Three lower bounds compared for a Coulomb-plus-quadratic potential on the half-line

(a) A particle on the half-line x > 0, with ψ(0) = 0, has H = −d²/dx² + V with V = x²/5 − 6/x (ħ²/2m = 1). E₀ is its lowest energy. Bound E₀ by a solvable potential, by a factorization and by Temple's inequality.
(b) As in (a), with V = 2x² − 6/x.

Bounds are rounded outwards (lower ones down, upper ones up). Gaps, percentages and ratios of misses come from the rounded numbers as printed.

(a) Writing ψ = xf(x) makes f a radial function in 3 dimensions, with ∇²f = f″ + 2f′/x and weight x².

The Coulomb potential V₀ = −301/(50x) has levels eₙ = −90601/(10000(n + 1)²). Since
  x(V − V₀ − 2/25) = x³/5 − 2x/25 + 1/50 = (x − 1/3)²(x/5 + 11/150) + (3/50)(x − 4/9)² ≥ 0
min–max gives E₀ ≥ −90601/10000 + 2/25 = −89801/10000.

For real W(x), integrating ‖f′ + Wf‖² by parts gives H = A†A + U, with A = d/dx + W and U = V + div W − W², where div W = W′ + 2W/x (it is enough to treat f that vanish near x = 0). As A†A ≥ 0, E₀ ≥ inf U, and a number lies under U if the difference can be written with no negative term. With W = bx + a, U = (1/5 − b²)x² − 2abx + 3b − a² + (2a − 6)/x, and inf U is largest near a = 3.00 and b = 0.0330. For W = x/30 + 3,
  div W = 1/10 + 6/x and W² = x²/900 + x/5 + 9
  U = 179x²/900 − x/5 − 89/10
  U + 16021/1790 = 179x²/900 − x/5 + 9/179 = (179/900)(x − 90/179)² ≥ 0
so E₀ ≥ −16021/1790 > −8.95028.

Let E₁ be the next level. The Coulomb potential V₀ = −8/x has levels eₙ = −16/(n + 1)². Since
  x(V − V₀ − 5/3) = x³/5 − 5x/3 + 2 = (x − 5/3)²(x/5 + 2/3) + 4/27 ≥ 0
min–max gives E₁ ≥ −4 + 5/3 = −7/3. If E₁ ≥ ρ, then (H − E₀)(H − ρ) ≥ 0, so a state of mean energy η < ρ and variance σ² gives Temple's bounds η − σ²/(ρ − η) ≤ E₀ ≤ η.

For f = φ = e^(−3x), (H + 9)f = (x²/5)φ. Averaging over the normalized φ², ⟨xⁿ⁺¹⟩/⟨xⁿ⟩ = (n + 3)/6, so ⟨x²⟩ = 1/3 and ⟨x⁴⟩ = 5/18. Then
  (f, (H + 9)f) = ⟨x²/5⟩ = 1/15
  ‖(H + 9)f‖² = ⟨x⁴/25⟩ = 1/90
so η = −9 + 1/15 = −134/15 and σ² = 1/90 − (1/15)² = 1/150. Thus E₀ ≥ −134/15 − (1/150)/(−7/3 + 134/15) = −1769/198 > −8.93435.

So −8.93435 ≤ E₀ ≤ −8.93333, a gap of 0.011% of the kinetic energy (9.13). Numerically (uncertified) E₀ ≈ −8.934176. On the same scale the lower bounds −8.98010, −8.95028 and −8.93435 miss it by 0.50%, 0.18% and 0.0019%, and the upper by 0.0093%. Here Temple's inequality comes 0.016104/0.000174 ≈ 93 times closer than the factorization.

(b) The Coulomb potential V₀ = −31/(5x) has levels eₙ = −961/(100(n + 1)²). Since
  x(V − V₀ − 4/5) = 2x³ − 4x/5 + 1/5 = (x − 1/3)²(2x + 11/15) + (3/5)(x − 4/9)² ≥ 0
min–max gives E₀ ≥ −961/100 + 4/5 = −881/100.

With W = bx + a, U = (2 − b²)x² − 2abx + 3b − a² + (2a − 6)/x, and inf U is largest near a = 3.00 and b = 0.303. For W = x/3 + 3,
  div W = 1 + 6/x and W² = x²/9 + 2x + 9
  U = 17x²/9 − 2x − 8
  U + 145/17 = 17x²/9 − 2x + 9/17 = (17/9)(x − 9/17)² ≥ 0
so E₀ ≥ −145/17 > −8.530.

The Coulomb potential V₀ = −8/x has levels eₙ = −16/(n + 1)². Since
  x(V − V₀ − 15/4) = 2x³ − 15x/4 + 2 = 2x(x − 3/4)² + 3(x − 13/16)² + 5/256 ≥ 0
min–max gives E₁ ≥ −4 + 15/4 = −1/4.

For f = φ = e^(−3x), (H + 9)f = 2x²φ. Averaging over the normalized φ², ⟨xⁿ⁺¹⟩/⟨xⁿ⟩ = (n + 3)/6, so ⟨x²⟩ = 1/3 and ⟨x⁴⟩ = 5/18. Then
  (f, (H + 9)f) = ⟨2x²⟩ = 2/3
  ‖(H + 9)f‖² = ⟨4x⁴⟩ = 10/9
so η = −9 + 2/3 = −25/3 and σ² = 10/9 − (2/3)² = 2/3. Thus E₀ ≥ −25/3 − (2/3)/(−1/4 + 25/3) = −2449/291 > −8.416.

So −8.416 ≤ E₀ ≤ −8.333, a gap of 0.82% of the kinetic energy (10.1). Numerically (uncertified) E₀ ≈ −8.3957. On the same scale the lower bounds −8.810, −8.530 and −8.416 miss it by 4.1%, 1.3% and 0.20%, and the upper by 0.62%. Here Temple's inequality comes 0.1343/0.0203 ≈ 6.6 times closer than the factorization.